Counting the bound states of the well e^(−r) + 2e^(−5r)

In the continuum in three dimensions, H = −∇² + V(r) (ħ = 1, mass ½), with V(r) = −100(e^(−r) + 2e^(−5r)). For E = 0, −10 and −30, limit the number N(ℓ) of levels below E with angular momentum ℓ, and the total Σ(2ℓ + 1)N(ℓ).

Limits and their constants are rounded outwards to the digits shown (lower ones down, upper ones up), before being turned into whole counts. The tables' limits and the percentages come from the printed numbers.

In t = ln r, N(ℓ) counts the levels of −d²/dt² − q below −λ², where λ = ℓ + ½ and q = r²(E − V). At E = 0, q = 100r²(1 + 2e^(−4r))e^(−r), which peaks at r ≈ 2.0. As q ≤ 54.18 ≤ 7.5², only ℓ ≤ 6 can count (Hardy). Each nodal interval needs its own share of ∫q₊^p dt, where q₊ = max(q, 0) (Bargmann for p = 1, otherwise Glaser–Martin–Grosse–Thirring):
∫q₊ dt = 108, times 1/2, gives N ≤ 54.00/λ
∫q₊² dt = 106898/27 ≈ 3959.2, times 3/16, gives N ≤ 742.4/λ³
∫q₊⁴ dt ≈ 7963000, times 945/8192, gives N ≤ 918600/λ⁷
∫√q₊ dt ≈ 21.8495, times 2/π, gives N ≤ 13.91, as V is monotonic (Calogero–Cohn)
Solvable wells in t, with y ∝ r^b, give both limits. Morse's c + A(2y − y²) has ⌈(√A − √(λ² − c))/|b| − ½⌉ levels. Pöschl and Teller's c + Ay/(1 + y)² has ⌈(√(A + b²/4) − 2√(λ² − c))/b − ½⌉ levels. A negative count means none. Interval arithmetic proves:
(a) Aimed at ℓ = 4, y = √(r/2) allows q ≥ −90.11 + 140(2y − y²), so N ≥ ⌈23.164 − 2√(λ² + 90.11)⌉.
(b) Aimed at ℓ = 0, y = r/2.3 allows q ≥ −2.38 + 51(2y − y²), so N ≥ ⌈6.641 − √(λ² + 2.38)⌉.
(c) Aimed at ℓ = 4, y = (r/1.8)^(5/2) allows q ≤ 12.47 + 192y/(1 + y)², so N ≤ ⌈5.066 − 4√(λ² − 12.47)/5⌉ for λ² > 12.47.
(d) Aimed at ℓ = 0, y = (r/1.3)² allows q ≤ 0.14 + 352y/(1 + y)², so N ≤ ⌈8.895 − √(λ² − 0.14)⌉.
The table has the three integral limits that depend on λ, which are to be rounded down, and the lettered ones, which are to be rounded up. Then come the range that all the limits prove, Calogero and Cohn's included, and the true N from a validated node count.
ℓ | p=1 | p=2 | p=4 | (a) | (b) | (c) | (d) | proved | N
0 | 108 | 5940 | 118000000 | 4.15 | 5.01 | none | 8.57 | 6–9 | 7
1 | 36.0 | 220 | 53800 | 3.94 | 4.48 | none | 7.45 | 5–8 | 6
2 | 21.6 | 47.6 | 1510 | 3.53 | 3.70 | none | 6.43 | 4–7 | 5
3 | 15.5 | 17.4 | 143 | 2.92 | 2.81 | none | 5.42 | 3–6 | 4
4 | 12.0 | 8.15 | 24.6 | 2.15 | 1.88 | 2.84 | 4.42 | 3 | 3
5 | 9.82 | 4.47 | 6.04 | 1.22 | 0.92 | 1.70 | 3.41 | 2 | 2
6 | 8.31 | 2.71 | 1.88 | 0.15 | −0.04 | 0.71 | 2.41 | 1 | 1
The total, 140, is bracketed by 6 + 15 + 20 + 21 + 27 + 22 + 13 = 124 and 9 + 24 + 35 + 42 + 27 + 22 + 13 = 172. For ℓ ≤ 6, Bargmann alone allows 737, and all the integrals 337. Numerically, as λ rises from ½, N drops at λ ≈ 0.75095, 1.91102, 2.95041, 3.93521, 4.90852, 5.89038 and 6.87922. These have Σλ ≈ 27.22571 and Σλ³ ≈ 742.2155, which are 50% and 99.98% of their Lieb–Thirring limits, 54.00 and 742.4.

At E = −10, q = 10r²(−1 + 10e^(−r) + 20e^(−5r)), which peaks at r ≈ 1.2 and vanishes at 2.30. As q ≤ 29.75 ≤ 5.5², only ℓ ≤ 4 can count. The integrals are about 48.464, 991.18, 604460 and 13.026, so N ≤ 24.24/λ, 185.9/λ³, 69730/λ⁷ and 8.30.
(a) Aimed at ℓ = 3, y = r/1.2 allows q ≥ −5.76 + 34(2y − y²), so N ≥ ⌈5.330 − √(λ² + 5.76)⌉.
(b) Aimed at ℓ = 0, y = (r/1.3)^(5/4) allows q ≥ −0.46 + 29(2y − y²), so N ≥ ⌈3.808 − 4√(λ² + 0.46)/5⌉.
(c) Aimed at ℓ = 3, y = (r/1.1)^(5/2) allows q ≤ 6.63 + 100y/(1 + y)², so N ≤ ⌈3.532 − 4√(λ² − 6.63)/5⌉ for λ² > 6.63.
(d) Aimed at ℓ = 0, y = r/2 allows q ≤ 39(2y − y²), so N ≤ ⌈5.745 − λ⌉.
ℓ | p=1 | p=2 | p=4 | (a) | (b) | (c) | (d) | proved | N
0 | 48.5 | 1490 | 8930000 | 2.87 | 3.13 | none | 5.25 | 4–6 | 4
1 | 16.2 | 55.1 | 4090 | 2.49 | 2.49 | none | 4.25 | 3–5 | 3
2 | 9.70 | 11.9 | 115 | 1.86 | 1.73 | none | 3.25 | 2–4 | 2
3 | 6.93 | 4.34 | 10.9 | 1.08 | 0.95 | 1.64 | 2.25 | 2 | 2
4 | 5.39 | 2.05 | 1.87 | 0.23 | 0.16 | 0.58 | 1.25 | 1 | 1
The total, 46, is bracketed by 4 + 9 + 10 + 14 + 9 = 46 and 6 + 15 + 20 + 14 + 9 = 64.

At E = −30, q = 10r²(−3 + 10e^(−r) + 20e^(−5r)), which peaks at r ≈ 0.66 and vanishes at 1.22. As q ≤ 12.66 ≤ 4.5², only ℓ ≤ 3 can count. The integrals are about 20.006, 178.70, 20315 and 8.1303, so N ≤ 10.01/λ, 33.51/λ³, 2344/λ⁷ and 5.18.
(a) Aimed at ℓ = 2, y = r/0.61 allows q ≥ −3.89 + 16(2y − y²), so N ≥ ⌈3.500 − √(λ² + 3.89)⌉.
(b) Aimed at ℓ = 0, y = (r/0.66)^(5/4) allows q ≥ −0.54 + 13(2y − y²), so N ≥ ⌈2.384 − 4√(λ² + 0.54)/5⌉.
(c) Aimed at ℓ = 0, y = r/0.66 allows q ≤ 13(2y − y²), so N ≤ ⌈3.106 − λ⌉.
ℓ | p=1 | p=2 | p=4 | (a) | (b) | (c) | proved | N
0 | 20.1 | 269 | 301000 | 1.46 | 1.67 | 2.61 | 2–3 | 2
1 | 6.68 | 9.93 | 138 | 1.02 | 1.04 | 1.61 | 2 | 2
2 | 4.01 | 2.15 | 3.85 | 0.31 | 0.29 | 0.61 | 1 | 1
3 | 2.86 | 0.79 | 0.37 | −0.52 | −0.48 | −0.39 | 0 | 0
The total, 13, is bracketed by 2 + 6 + 5 = 13 and 3 + 6 + 5 = 14.